A stack of four layers of electrons and holes

Fermions with the Coulomb interaction fill parallel planes, each with density 1/(πr_s²) and a neutralizing background in that plane, with no tunnelling. In Hartree units, we bound the ground-state energy per particle, ε, for d = 15, 50 and 80.

Layer | Height z | Charge | r_s | Flavours | Principal masses
1 | 0 | −1 | 40 | 2 | 1
2 | d | 1 | 40 | 1 | 1
3 | 2d | −1 | 60 | 1 | 2
4 | 4d | −1 | 30 | 2 | 5, 20

Bounds on ε are rounded outwards (lower ones down, upper ones up). Gaps and the trial's gain come from the printed numbers.

A layer with ν flavours has kinetic energy at least t = 1/(ν m r_s²), and its Fermi sea has the exchange energy −8/(3π√ν r_s), with m the masses' geometric mean and exchange reduced by the ellipse. From above, each layer is independently a sea, a polarized sea or a crystal (a polarized determinant of Gaussians on a triangular lattice). Let x be its share of the particles.

Layer | Share x | t | Exchange | Best state | Kinetic | Potential
1 | 9/38 | 0.000312 | −0.0150 | crystal | 0.00205 | −0.02602
2 | 9/38 | 0.000625 | −0.0212 | crystal | 0.00205 | −0.02602
3 | 4/38 | 0.000139 | −0.0141 | crystal | 0.000728 | −0.01777
4 | 16/38 | 0.0000556 | −0.0194 | crystal | 0.00100 | −0.03592
So Σxt = 0.00026 and ε ≤ −0.0278.

From below (Onsager, Lieb–Narnhofer), smear each charge of layer i, and its background, over a ball of radius Rᵢ, and let zᵢⱼ be the layers' distances. By Newton's theorem that can only lower repulsion, and leaves attraction alone if Rᵢ + Rⱼ ≤ zᵢⱼ. The smeared energy is positive, once the self-energies 3x/(5R) are added. A sheet's potential is −2πn|z|, so unsmearing the backgrounds costs xᵢ⟨|zᵢⱼ + h − h′| − zᵢⱼ⟩/r_s,j² for each ordered pair of layers, h and h′ being heights in their balls. Within a layer that's 18xR/(35r_s²). For hollow shells 3/5 and 18/35 become 1/2 and 2/3.

d = 15 | 1 | 2 | 3 | 4
R | 8.2 | 6.8 | 8.2 | 32.1
R/r_s | 0.21 | 0.17 | 0.14 | 1.1
self-energy | 0.01733 | 0.02090 | 0.00770 | 0.00787
own background | 0.00062 | 0.00052 | 0.00012 | 0.00772
Opposite charges about touch for 1–2 (8.2 + 6.8 ≤ 15) and 2–3 (6.8 + 8.2 ≤ 15). The overlap 3–4 (8.2 + 32.1 > 30) costs 0.00001. So ε ≥ 0.00026 − 0.05380 − 0.00898 − 0.00001, which certifies −0.0626.

d = 50 | 1 | 2 | 3 | 4
R | 27 | 23 | 27 | 32
R/r_s | 0.68 | 0.58 | 0.45 | 1.1
self-energy | 0.00526 | 0.00618 | 0.00234 | 0.00789
own background | 0.00206 | 0.00175 | 0.00041 | 0.00770
Opposite charges about touch for 1–2 (27 + 23 ≤ 50) and 2–3 (23 + 27 ≤ 50). No two layers' balls overlap. So ε ≥ 0.00026 − 0.02167 − 0.01192, which certifies −0.0334.

d = 80 | 1 | 2 | 3 | 4
R | 42 | 38 | 42 | 32
R/r_s | 1.1 | 0.95 | 0.70 | 1.1
self-energy | 0.00338 | 0.00374 | 0.00150 | 0.00789
own background | 0.00320 | 0.00289 | 0.00063 | 0.00770
Opposite charges about touch for 1–2 (42 + 38 ≤ 80) and 2–3 (38 + 42 ≤ 80). No two layers' balls overlap. So ε ≥ 0.00026 − 0.01651 − 0.01442, which certifies −0.0307.

ε ≥ | d = 15 | d = 50 | d = 80
equal shells | −0.0704 (R = 7.5) | −0.0330 (R = 25) | −0.0323 (R = 31)
unequal shells | −0.0559 | −0.0329 | −0.0317
unequal balls | −0.0626 | −0.0334 | −0.0307
best gap/0.0281, the trial's gain over Σxt | 100% | 18% | 10%